Classical spins with Kitaev, Dzyaloshinskii–Moriya and pseudo-dipolar terms on the pyrochlore lattice, with J₁, K₁, D₁ and P₂

The infinite pyrochlore lattice has sites (0,0,0), (1,1,0), (1,0,1), (0,1,1), repeated with periods (2,2,0), (2,0,2) and (0,2,2), with metric R² = x² + y² + z². Each site has a classical unit vector S in three dimensions, and each pair of class 1 has the energy J₁ S·S′ + K₁ S_γS′_γ + D₁ n·(S×S′) and each pair of class 2 has the energy P₂(n·S)(n·S′). For the separation (x, y, z) from S to S′, n is the shortest integer vector along it, and γ is the axis on which n vanishes.

class | R² | example | pairs per site
1 | 2 | (0,0,0) to (1,1,0) | 3
2 | 6 | (0,0,0) to (2,−1,1) | 6

Bound the ground-state energy per site, E₀, for (J₁, K₁, D₁, P₂) = (4, 2, 3, −2), (−1, 1, 1, 1), (−4, −6, −4, 1) and (6, 6, 4, −1).

Decimal bounds, including those on singular values, are rounded outwards (lower ones down, upper ones up). Gaps come from the printed bounds.

The Luttinger–Tisza method relaxes |S| = 1 on every site to ⟨|S|²⟩ = 1 on average. The energy is then a quadratic form in Fourier modes, so E₀ ≥ min λ(k), where λ is the lowest eigenvalue of Λ = ½ Σ M e^(ik·r), summed over the separations r from one sublattice to another, with M the matrix of a bond S·MS′. Here k·r = ux + vy + wz, and the sublattices are those of (0,0,0), (0,1,1), (1,0,1) and (1,1,0). The entries of Λ are too long to list.

Symmetric points of the zone, with some exact eigenvalues, are:
k₁ = (0°, 0°, 0°): −J₁ − K₁ − 10P₂ (×3), K₁ + 2P₂ − J₁ (×2), K₁ + 8P₂ − J₁, and six more
k₂ = (90°, 0°, 0°): J₁ − 2D₁ − 4P₂, J₁ + 2D₁ − 4P₂, −J₁ (×2), and eight more
k₃ = (90°, 45°, 0°)
k₄ = (45°, 45°, 45°)

For (4, 2, 3, −2), the largest singular value of M is at most 7.558 in class 1 and 12 in class 2, so term by term E₀ ≥ −3·7.558 − 6·12 ≥ −94.68.
In floating point, λ = −18, −22.8628, −21.3970, −20.0121 at the symmetric points. The least found is −24.8184, at k = (61.6°, 61.6°, 0°). A grid of N steps along each reciprocal period misses at most B(2π/N)²/8, where B sums bounds on Λ's second derivatives in those phases. With B = 357/4, the grids N = 8, 64, 8192 (refined only where needed, in interval arithmetic) have the least λ = −24.6164, −24.8179, −24.8184, and so prove E₀ ≥ −31.5, −24.93, −24.8185, in 30 s. The eigenvector there would need |S|² = (1.59, 0.41, 0.41, 1.59) on the sublattices.
Noncoplanar spins, optimized in the 12-site cell with periods (2,0,2), (0,4,0), (−2,2,4) (directions not listed), have energies per site, coupling by coupling, of (−2.64537, −0.81175, −2.77064, −16.70298) and E ≤ −22.9307. So −24.8185 ≤ E₀ ≤ −22.9307. Relative to the size of the upper bound, the gaps were 313% (terms) and 8.2% (Luttinger–Tisza).

For (−1, 1, 1, 1), the largest singular value of M is 2 in class 1 and 6 in class 2, so term by term E₀ ≥ −3·2 − 6·6 = −42.
Here λ = −10, −8.1521, −11.7436, −12.1240 at the symmetric points. The least found is −13.4659, at k = (61.4°, 61.4°, 0°). With B = 87/2, the grids N = 8, 64, 8192 have the least λ = −13.0479, −13.4636, −13.4659, and so prove E₀ ≥ −16.5, −13.517, −13.4660, in 30 s. The eigenvector there would need |S|² = (1.10, 0.90, 0.90, 1.10) on the sublattices.
Noncoplanar spins, optimized in the 12-site cell with periods (2,0,2), (0,4,0), (−2,2,4) (directions not listed), have energies (−0.9396, 0.3010, −0.0581, −12.1956) and E ≤ −12.8923. So −13.4660 ≤ E₀ ≤ −12.8923. The gaps were 226% (terms) and 4.4% (Luttinger–Tisza).

For (−4, −6, −4, 1), the largest singular value of M is 12 in class 1 and 6 in class 2, so term by term E₀ ≥ −3·12 − 6·6 = −72.
Here λ = −6.7446, −19.1774, −20.0880, −23.4568 at the symmetric points. The least found is −23.4568, at k₄. With B = 99/2, the grids N = 8, 64, 8192 each have the least λ = −23.4568, and so prove E₀ ≥ −27.3, −23.517, −23.4569, in 10 s. The eigenvector at (45°, 45°, 45°) would need |S|² = (0, 4/3, 4/3, 4/3) on the sublattices.
Noncoplanar spins, optimized in the 32-site cell with periods (4,4,0), (4,0,4), (0,4,4) (directions not listed), have energies (−7.31840, −5.15547, −0.00839, −10.75790) and E ≤ −23.2401. So −23.4569 ≤ E₀ ≤ −23.2401. The gaps were 210% (terms) and 0.93% (Luttinger–Tisza).

For (6, 6, 4, −1), the largest singular value of M is at most 13.631 in class 1 and 6 in class 2, so term by term E₀ ≥ −3·13.631 − 6·6 ≥ −76.90.
Here λ = −8, −21.6301, −18.5940, −18.6497 at the symmetric points. The least found is −21.6301, at k₂. With B = 54, the grids N = 8, 64, 8192 each have the least λ = −21.6301, and so prove E₀ ≥ −25.8, −21.696, −21.6302, in 20 s.
Noncoplanar spins, optimized in the 8-site cell with periods (2,0,2), (2,0,−2), (0,4,0) (directions not listed), have energies (−5.07834, −5.53917, −3.62707, −7.38556) and E ≤ −21.6301. So −21.6302 ≤ E₀ ≤ −21.6301. The gaps were 256% (terms) and 0.00046% (Luttinger–Tisza, all from the grid and rounding).